Building the Kantorovich potential of three electrons on 10 sites of a square lattice

A finite lattice model has three electrons, at most one per site. The sites are A (0,0), B (1,0), C (2,0), D (0,1), E (1,1), F (2,1), G (0,2), H (2,2), J (0,3), K (1,3):

  A B C
  D E F
  G   H
  J K

The Coulomb pair energy 36/r is rounded to w = 36, 25, 18, 16, 13, 12, 11, 10 at squared distances r² = 1, 2, 4, 5, 8, 9, 10, 13. The mean occupations are ρ = A 0.3, B 0.3, C 0.4, D 0.35, E 0.35, F 0.2, G 0.4, H 0.1, J 0.25, K 0.35. A plan is a mixture of configurations (lists of occupied sites) with these means, and V is the least mean repulsion of any plan. No quantum state with these occupations has less.

The pair energies are
   B  C  D  E  F  G  H  J  K
A 36 18 36 25 16 18 13 12 11
B    36 25 36 25 16 16 11 12
C       16 25 36 13 18 10 11
D          36 18 36 16 18 16
E             36 25 25 16 18
F                16 36 13 16
G                   18 36 25
H                      16 25
J                         36

Given any potential u on the sites, call a configuration's repulsion minus its sum of u its net energy. If c is the lowest of the 120 net energies, averaging gives V ≥ c + Σ u_i ρ_i. Start from the Hartree potential Σ_{j≠i} w_ij ρ_j, rounded: u = A 58, B 67, C 51, D 67, E 71, F 64, G 60, H 57, J 54, K 48. The lowest are BFJ, DFJ, with c = 49 − 67 − 64 − 54 = −136, so V ≥ −136 + 179 = 43.

If every lowest configuration has at most k electrons in a set S, but ρ(S) > k, raising u on S by δ gains δ(ρ(S) − k), until a fuller configuration ties. Each step scans many sets for an S with a large gain. It lists the configurations that are lowest, then one that ties with them soonest and its present net energy. A site written twice counts double, and is raised by 2δ.
1. S = ACDEGK has ρ = 2.15 but gets at most 1 from BFJ, DFJ. AFG has 2 there, at 50 − 58 − 64 − 60 = −132, so δ = 4. Now u = (62, 67, 55, 71, 75, 64, 64, 57, 54, 52), c = −140, V ≥ 47.6.
2. S = CEHK has ρ = 1.2 but gets none from AFG, DFJ. AEJ has 1 there, at 53 − 62 − 75 − 54 = −138, so δ = 2. Now u = (62, 67, 57, 71, 77, 64, 64, 59, 54, 54), c = −140, V ≥ 50.
3. S = BCEFK has ρ = 1.6 but gets 1 from AEJ, AFG, BDH, BGH, DFJ. AEK has 2 there, at 54 − 62 − 77 − 54 = −139, so δ = 1. Now u = (62, 68, 58, 71, 78, 65, 64, 59, 54, 55), c = −141, V ≥ 50.6.
4. S = DEG has ρ = 1.1 but gets 1 from AEJ, AEK, AFG, BDH, BDK, BGH, CDK, DFJ, DFK. CEG has 2 there, at 63 − 58 − 78 − 64 = −137, so δ = 4. Now u = (62, 68, 58, 75, 82, 65, 68, 59, 54, 55), c = −145, V ≥ 51.
5. S = ABBCCFJ has ρ = 2.15 but gets at most 2 from AEJ, AEK, AFG, BDH, BDK, BGH, CDK, CEG, DFJ, DFK. BFG has 3 there, at 57 − 68 − 65 − 68 = −144, so δ = 1. Now u = (63, 70, 60, 75, 82, 66, 68, 59, 55, 55), c = −147, V ≥ 51.15.

The lowest configurations can now be mixed into ρ, and such a plan attains the bound:
probability | configuration | repulsion | sum of u
0.3 | CDK | 16 + 11 + 16 = 43 | 190
0.25 | AEJ | 25 + 12 + 16 = 53 | 200
0.15 | BFG | 25 + 16 + 16 = 57 | 204
0.1 | BGH | 16 + 16 + 18 = 50 | 197
0.1 | CEG | 25 + 13 + 25 = 63 | 210
0.05 | AFG | 16 + 18 + 16 = 50 | 197
0.05 | BDK | 25 + 12 + 16 = 53 | 200
Hence V = 0.3·43 + 0.25·53 + 0.15·57 + 0.1·50 + 0.1·63 + 0.05·50 + 0.05·53 = 51.15, which is 38.21 below the mean field, Σ_{i<j} w_ij ρ_i ρ_j = 89.36. Relative to that 38.21, the gap was 21% initially, 9.3% after step 1, 1.4% after step 3 and 0.39% after step 4.

Since c doesn't depend on ρ, the same u is a tangent bound for every other density:
charge moved | tangent bound | exact | an optimal plan
0.05 from J to K | 51.15 + 0.05·0 = 51.15 | 51.2 | 0.3 CDK + 0.2 AEJ + 0.15 BFG + 0.1 BGH + 0.1 CEG + 0.05 AEK + 0.05 AFG + 0.05 BDK
0.1 from J to E | 51.15 + 0.1·27 = 53.85 | 53.95 | 0.2 CDK + 0.2 CEG + 0.15 AEJ + 0.15 BFG + 0.1 AEK + 0.1 BDH + 0.05 AFG + 0.05 BDK
0.25 from K to A | 51.15 + 0.25·8 = 53.15 | 55 | 0.25 ACG + 0.25 AEJ + 0.15 BDF + 0.1 BDH + 0.1 CEG + 0.05 AFG + 0.05 BDK + 0.05 CDK
0.4 from C to B | 51.15 + 0.4·10 = 55.15 | 55.45 | 0.35 BDK + 0.25 AEJ + 0.2 BFG + 0.1 BGH + 0.05 AEG + 0.05 BEG